Building the Kantorovich potential of three electrons on 7 sites of a kagome lattice

A finite lattice model has three electrons, at most one per site. Along two unit vectors at 60°, the sites are A (1,0), B (0,1), C (2,1), D (0,2), E (1,2), F (0,3), G (0,4):

   A
  B   C
   D E
    F
     G

The Coulomb pair energy 100/r is rounded to w = 100, 58, 50, 38, 33, 28 at squared distances r² = 1, 3, 4, 7, 9, 13. The mean occupations are ρ = A 0.6, B 0.2, C 0.5, D 0.6, E 0.2, F 0.6, G 0.3. A plan is a mixture of configurations (lists of occupied sites) with these means, and V is the least mean repulsion of any plan. No quantum state with these occupations has less.

The pair energies are
    B  C   D   E   F   G
A 100 58  58  50  38  28
B     50 100  58  50  33
C         58 100  50  38
D            100 100  50
E                100  58
F                    100

Given any potential u on the sites, call a configuration's repulsion minus its sum of u its net energy. If c is the lowest of the 35 net energies, averaging gives V ≥ c + Σ u_i ρ_i. Start from the Hartree potential Σ_{j≠i} w_ij ρ_j, rounded: u = A 125, B 197, C 141, D 179, E 229, F 168, G 144. The lowest is BEG, with c = 149 − 197 − 229 − 144 = −421, so V ≥ −421 + 482.1 = 61.1.

If every lowest configuration has at most k electrons in a set S, but ρ(S) > k, raising u on S by δ gains δ(ρ(S) − k), until a fuller configuration ties. Each step scans many sets for an S with a large gain. It lists the configurations that are lowest, then one that ties with them soonest and its present net energy.
1. S = ACD has ρ = 1.7 but gets none from BEG. ADE has 2 there, at 208 − 125 − 179 − 229 = −325, so δ = 96/2 = 48. Now u = (173, 197, 189, 227, 229, 168, 144), c = −421, V ≥ 142.7.
2. S = F has ρ = 0.6 but gets none from ADE, BEG. BCF has 1 there, at 150 − 197 − 189 − 168 = −404, so δ = 17. Now u = (173, 197, 189, 227, 229, 185, 144), c = −421, V ≥ 152.9.
3. S = DF has ρ = 1.2 but gets at most 1 from ADE, BCF, BEG. CDF has 2 there, at 208 − 189 − 227 − 185 = −393, so δ = 28. Now u = (173, 197, 189, 255, 229, 213, 144), c = −449, V ≥ 158.5.
4. S = ACEFG has ρ = 2.2 but gets 2 from ADE, BCF, CDF. ACF has 3 there, at 146 − 173 − 189 − 213 = −429, so δ = 20. Now u = (193, 197, 209, 255, 249, 233, 164), c = −489, V ≥ 162.5.
5. S = G has ρ = 0.3 but gets none from ACF, ADE, BCF, CDF. CDG has 1 there, at 146 − 209 − 255 − 164 = −482, so δ = 7. Now u = (193, 197, 209, 255, 249, 233, 171), c = −489, V ≥ 164.6.
6. S = ABDFG has ρ = 2.3 but gets 2 from ACF, ADE, BCF, CDF, CDG. ADF has 3 there, at 196 − 193 − 255 − 233 = −485, so δ = 4. Now u = (197, 201, 209, 259, 249, 237, 175), c = −497, V ≥ 165.8.
7. S = ABG has ρ = 1.1 but gets at most 1 from ACF, ADE, ADF, BCF, CDF, CDG. ADG has 2 there, at 136 − 197 − 259 − 175 = −495, so δ = 2. Now u = (199, 203, 209, 259, 249, 237, 177), c = −499, V ≥ 166.
8. S = EFG has ρ = 1.1 but gets 1 from ACF, ADE, ADF, ADG, BCF, CDG. AEF has 2 there, at 188 − 199 − 249 − 237 = −497, so δ = 2. Now u = (199, 203, 209, 259, 251, 239, 179), c = −501, V ≥ 166.2.

The lowest configurations can now be mixed into ρ, and such a plan attains the bound:
probability | configuration | repulsion | sum of u
0.2 | ADF | 58 + 38 + 100 = 196 | 697
0.2 | BCF | 50 + 50 + 50 = 150 | 651
0.2 | CDG | 58 + 38 + 50 = 146 | 647
0.1 | ACF | 58 + 38 + 50 = 146 | 647
0.1 | ADE | 58 + 50 + 100 = 208 | 709
0.1 | ADG | 58 + 28 + 50 = 136 | 637
0.1 | AEF | 50 + 38 + 100 = 188 | 689
Hence V = 0.2·196 + 0.2·150 + 0.2·146 + 0.1·146 + 0.1·208 + 0.1·136 + 0.1·188 = 166.2, which is 74.68 below the mean field, Σ_{i<j} w_ij ρ_i ρ_j = 240.88. Relative to that 74.68, the gap was 141% initially, 18% after step 2, 5.0% after step 4, 0.54% after step 6 and 0.27% after step 7.

An error in the potential leaves the bound valid, at this price:
change | a lowest configuration | change in c | change in Σ u_i ρ_i | loss
u_A + 5 | ACF | −5 | 3 | 2
u_A − 5 | BCF | 0 | −3 | 3
u_D + 5 | ADE | −5 | 3 | 2
u_D − 5 | ACF | 0 | −3 | 3
u_F + 5 | ACF | −5 | 3 | 2
u_F − 5 | ADE | 0 | −3 | 3
u_C + 5 | ACF | −5 | 2.5 | 2.5
u_C − 5 | ADE | 0 | −2.5 | 2.5